Ground-state bootstrap of coupled anharmonic modes

On the whole of ℝ⁴, with ħ = 1, H = ½(p_x² + p_y² + p_z² + p_w²) + V and
  V = x² + 0.5x⁴ + 0.5y⁴ − z² + 0.1z⁴ + w² + 0.5w⁴ + 2x²w² − 0.25xyzw − 0.5xy².
Bound the ground energy E₀ on both sides.

Bounds, including derived ones, are rounded outwards (lower ones down, upper ones up). Widths and growth factors come from the printed numbers.

The ground state is invariant under (z, w) → (−z, −w) and (y, w) → (−y, −w). The partial derivatives of V are
  V_x = 2x³ + 4xw² − 0.25yzw − 0.5y² + 2x
  V_y = −0.25xzw + 2y³ − xy
  V_z = −0.25xyw + 0.4z³ − 2z
  V_w = 4x²w − 0.25xyz + 2w³ + 2w
Stationarity, ⟨[H, O]⟩ = 0, gives
  O = xp_x: ⟨p_x²⟩ = 2⟨x⁴⟩ + 4⟨x²w²⟩ − 0.25⟨xyzw⟩ − 0.5⟨xy²⟩ + 2⟨x²⟩
  O = yp_y: ⟨p_y²⟩ = −0.25⟨xyzw⟩ + 2⟨y⁴⟩ − ⟨xy²⟩
  O = zp_z: ⟨p_z²⟩ = −0.25⟨xyzw⟩ + 0.4⟨z⁴⟩ − 2⟨z²⟩
  O = wp_w: ⟨p_w²⟩ = 4⟨x²w²⟩ − 0.25⟨xyzw⟩ + 2⟨w⁴⟩ + 2⟨w²⟩
  O = p_x: 2⟨x³⟩ + 4⟨xw²⟩ − 0.25⟨yzw⟩ − 0.5⟨y²⟩ + 2⟨x⟩ = 0
So E₀ = ⟨ε⟩, with ε = 1.5x⁴ + 6x²w² − 0.75xyzw + 1.5y⁴ + 0.3z⁴ + 1.5w⁴ − 1.25xy² + 2x² − 2z² + 2w².

Every state has ⟨O†O⟩ ≥ 0, and the ground state also has ⟨O†[H, O]⟩ ≥ 0, as O cannot lower its energy. For O = ∂_x + W, with a polynomial W, these are ⟨P⟩ ≥ 0 and ⟨N⟩ ≥ 0, where
  P = xV_x + W² − W_x, N = ½V_xx − 2WV_x + 0.5|∇W|², and likewise in the other variables.

From below:
  O = ∂_x + 1.8x + 0.1x² − 0.3y² + 0.1w²: P₁ = 2.01x⁴ − 0.06x²y² + 4.02x²w² − 0.25xyzw + 0.09y⁴ − 0.06y²w² + 0.01w⁴ + 0.36x³ − 1.58xy² + 0.36xw² + 5.24x² − 0.2x − 1.8
  O = ∂_y + 0.9y: P₂ = −0.25xyzw + 2y⁴ − xy² + 0.81y² − 0.9
  O = ∂_z + 0.1z: P₃ = −0.25xyzw + 0.4z⁴ − 1.99z² − 0.1
  O = ∂_w + 1.8w + 0.1xw: P₄ = 4.01x²w² − 0.25xyzw + 2w⁴ + 0.36xw² + 5.24w² − 0.1x − 1.8
  ε − 0.5P₁ − 0.5P₂ − 0.5P₃ − 0.5P₄ = 0.495x⁴ + 0.03x²y² + 1.985x²w² − 0.25xyzw + 0.455y⁴ + 0.03y²w² + 0.1z⁴ + 0.495w⁴ − 0.18x³ + 0.04xy² − 0.36xw² − 0.62x² − 0.405y² − 1.005z² − 0.62w² + 0.15x + 2.3
This equals −0.64 + Σ vᵀGv, where the positive pivots of G's Gaussian elimination show that it is a sum of squares:
  v = (w², z², y², x², x, 1), G = [0.495, 0, 0.015, 0.3725, −0.18, −0.31; 0, 0.1, −0.00725, 0, 0, −0.5025; 0.015, −0.00725, 0.455, 0.015, 0.02, −0.2025; 0.3725, 0, 0.015, 0.495, −0.09, −0.353; −0.18, 0, 0.02, −0.09, 0.086, 0.075; −0.31, −0.5025, −0.2025, −0.353, 0.075, 2.94], pivots ≈ 0.50, 0.10, 0.45, 0.21, 0.0096, 0.040
  v = (yz, xw), G = [0.0145, −0.125; −0.125, 1.24], pivots ≈ 0.015, 0.16
Hence E₀ ≥ −0.64.

From above:
  O = ∂_x + 2.4x: N₅ = −9.6x⁴ − 19.2x²w² + 1.2xyzw + 2.4xy² − 6.6x² + 2w² + 3.88
  O = ∂_y + 2.1y: N₆ = 1.05xyzw − 8.4y⁴ + 4.2xy² + 3y² − 0.5x + 2.205
  O = ∂_z + 0.5z: N₇ = 0.25xyzw − 0.4z⁴ + 2.6z² − 0.875
  O = ∂_w + 2.4w: N₈ = −19.2x²w² + 1.2xyzw − 9.6w⁴ + 2x² − 6.6w² + 3.88
  −ε − 0.23N₅ − 0.24N₆ − 0.76N₇ − 0.23N₈ + 0.03V_x = 0.708x⁴ + 2.832x²w² − 0.244xyzw + 0.516y⁴ + 0.004z⁴ + 0.708w⁴ + 0.06x³ − 0.31xy² + 0.12xw² − 0.0075yzw − 0.942x² − 0.735y² + 0.024z² − 0.942w² + 0.18x − 1.649
This equals −2.3 + Σ vᵀGv:
  v = (w², z², y², x², x, 1), G = [0.708, 0, 0, 0.666, 0.027, −0.488; 0, 0.004, −0.0165, 0, 0, 0.012; 0, −0.0165, 0.516, 0, −0.155, −0.3675; 0.666, 0, 0, 0.708, 0.03, −0.5; 0.027, 0, −0.155, 0.03, 0.058, 0.09; −0.488, 0.012, −0.3675, −0.5, 0.09, 0.651], pivots ≈ 0.71, 0.0040, 0.45, 0.082, 0.0031, 0.032
  v = (yz, xw, w), G = [0.033, −0.122, −0.00375; −0.122, 1.5, 0.033; −0.00375, 0.033, 0.034], pivots ≈ 0.033, 1.0, 0.033
Hence E₀ ≤ 2.3.

Give weight 1 to x, y, z and w and weight 2 to each momentum. Both conditions, for all O up to a total weight, and stationarity, for products of two such O, form a semidefinite program in the moments. Its least and greatest ⟨H⟩ bound E₀, and its duals are checked exactly. The width between the bounds is relative to the zero-point energy, E₀ − min V ≈ 3.26.

constraints | free moments | lower | upper | width | seconds
⟨V⟩ with position moments only | 21 | −2.5001 | none | — | 0.03
weight 2, without ⟨O†[H, O]⟩ ≥ 0 | 20 | −0.54 | none | — | 0.05
weight 2 (19 operators) | 30 | −0.54 | 2.16 | 0.83 | 0.08
weight 3 (55 operators) | 110 | 0.64 | 1.61 | 0.30 | 0.8
weight 4 (140 operators) | 274 | 0.7493 | 1.08 | 0.10 | 22

Trial states give E₀ ≤ 0.767 (Hartree product) and E₀ ≤ 0.7584 (26 oscillator states a variable).

With constraints left out at weight 3, each bound's distance from the opposite end of the best interval, [0.7493, 0.7584], grows by the factor in brackets:

restriction | lower | upper
momenta appear in no product | 0.37 (×3.3) | 2.12 (×1.6)
no O above weight 2 mixes three variables | 0.64 (×1.0) | 1.62 (×1.0)
⟨O†O⟩ only without momenta | −1.56 (×20) | 2.09 (×1.6)
⟨O†[H, O]⟩ ≥ 0 only to weight 2, stationarity kept | −0.54 (×11) | 2.16 (×1.6)

The same constraints bound other means. The further columns are uncertified.

mean of | certified at weight 3 | a loose optimum at weight 2, without ⟨O†[H, O]⟩ ≥ 0 | Hartree product state
x | [0.038, 0.049] | 0.056 | 0.042
x² | [0.2407, 0.2473] | 0.28 | 0.24
y² | [0.352, 0.378] | 0.54 | 0.36
z² | [1.7, 4.6] | 5.07 | 4.36
w² | [0.2383, 0.2441] | 0.28 | 0.24
x²y² | [0.086, 0.105] | 0.15 | 0.088
z²w² | [0.41, 1.16] | 1.43 | 1.05
y²w² | [0.083, 0.102] | 0.15 | 0.088
x⁴ | [0.170, 0.183] | 0.12 | 0.17

The covariance of x² and y² is in [−0.008, 0.021], which leaves its sign open. The variance of x is at least 0.238, so the dipole sum rule makes its polarizability at least 4 × 0.238² ≥ 0.226.